The form factor and mean inverse square radius of a valence electron in Hellmann's pseudopotential, for l = 1

One particle moves in the 3D continuum with H = −½∇² + V, where V = −1/r + exp(−4r)/r. Its lowest state with angular momentum l = 1 is ψ, with energy E₀. Enclose the form factor F = ⟨sin(qr)/(qr)⟩ at q = 1/3 and the mean inverse square radius ⟨1/r²⟩, using trial functions that are r exp(−κr) times a polynomial of n terms. Bounds are rounded outwards. Widths are taken from the printed bounds; other table entries, intermediate steps and diagnostics use unrounded values.

The bound τ is rounded up, except where it multiplies another number. The table's energies E and the margin after “within” are rounded up too.

The core term is positive, so V ≥ −1/r, and the second l = 1 level is at least that Coulomb problem's, β = −1/18.

Take the radial trial function φ = (1 + r/50)g, with g = r exp(−r/2). Averages over the density g²r² are [rᵏ exp(−μr)] = (1/24)(k + 4)!/(1 + μ)^(k + 5). Hφ = hg, with h = −1/(25r) − 23/200 − r/400 + (1/r + 1/50) exp(−4r). The squared norm is 1 + 1/5 + 3/250 = 303/250, while [(1 + r/50)h] = −1/100 − 579/5000 − 3/125 − 3/2000 + 1/2500 + 1/78125 + 1/7812500 ≈ −0.150887 and [h²] ≈ 0.0188876. So E ≈ −0.12449, which before rounding leaves the variance σ² ≈ 8.5001×10⁻⁵. By Temple and Eckart, φ's angle to ψ has tan θ ≤ τ = σ/(β − E) = 0.0092196/0.068939 ≈ 0.13374.

Expanding ⟨ψ|A|φ⟩ about either state shows that their means differ by at most τ(Δ + Δ_ψ), where Δ and Δ_ψ are the standard deviations of A in φ and ψ. For A = sin(r/3)/(r/3), φ has ⟨A⟩ ≈ 0.5606 and ⟨A²⟩ ≈ 0.39535, so Δ = 0.2848. The gap limits ψ's spread: Aψ's excited part has the energy ½⟨A′²⟩, so Δ_ψ² ≤ ⟨A′²⟩/(2(β − E)) ≤ 0.4489², as |A′| ≤ 1/6. So ⟨A⟩ ≤ 0.5606 + 0.1337×(0.2848 + 0.4489) < 0.6588, and likewise ⟨A⟩ ≥ 0.462.

For A = 1/r², Hardy's inequality for l = 1 gives A ≤ 8T/9. For l = 1, the kinetic energy T obeys T/2 − 1/r ≥ −1/4, so T ≤ 2(H + 1/4). The error δ = φ − ψ cos θ has ‖δ‖² ≤ τ²/(1 + τ²) = 0.0176 and, by Temple, ⟨δ|H − E₀|δ⟩ = E − E₀ ≤ σ²/(β − E) = 0.001233. So ⟨δ|T|δ⟩ ≤ 2(0.00123 + 0.0176×0.1255) ≈ 0.00688. In φ, ⟨A⟩ = 703/9090 ≈ 0.07734, and since √⟨A⟩ is a norm, cos θ √⟨A⟩ in ψ is within 0.0782 of 0.2781. That gives [0.039, 0.130].

Each row takes the round κ with the least τ, in a range set by a numerical estimate of ⟨r⟩, with round coefficients up to n = 2 and Ritz vectors beyond, all evaluated in exact rationals. The times leave out the search:
n | κ | ms | E | σ | τ | F in φ | in ψ | ⟨1/r²⟩ in φ | in ψ
1 | 1/2 | 0.2 | −0.124600 | 0.0107 | 0.155 | 0.5832 | [0.471, 0.696] | 0.08333 | [0.039, 0.148]
2 | 1/2 | 0.7 | −0.124494 | 0.00922 | 0.134 | 0.5606 | [0.462, 0.659] | 0.07734 | [0.039, 0.130]
3 | 3/8 | 2 | −0.124575 | 0.00886 | 0.129 | 0.5812 | [0.488, 0.674] | 0.08108 | [0.043, 0.132]
4 | 3/4 | 3 | −0.124587 | 0.00482 | 0.0699 | 0.5828 | [0.532, 0.634] | 0.08209 | [0.060, 0.108]
6 | 4/5 | 7 | −0.124616 | 0.00333 | 0.0483 | 0.5806 | [0.545, 0.616] | 0.08189 | [0.0664, 0.0992]
8 | 1 | 9 | −0.124615 | 0.00140 | 0.0204 | 0.5806 | [0.565, 0.596] | 0.08189 | [0.0752, 0.0890]
12 | 1 | 20 | −0.124617 | 0.000189 | 0.00275 | 0.5805 | [0.5785, 0.5826] | 0.08188 | [0.0809, 0.0829]

The last intervals are 0.71% and 2.4% of their middles wide. Finite differences (uncertified) give F = 0.5805 and ⟨1/r²⟩ = 0.08188, and the rest of the spectrum from −0.0554, so β keeps 99.8% of the gap. The worked φ's true tan θ is 0.036, against 0.14. For F, the true Δ_ψ is 0.277, against the last row's bound of 0.449.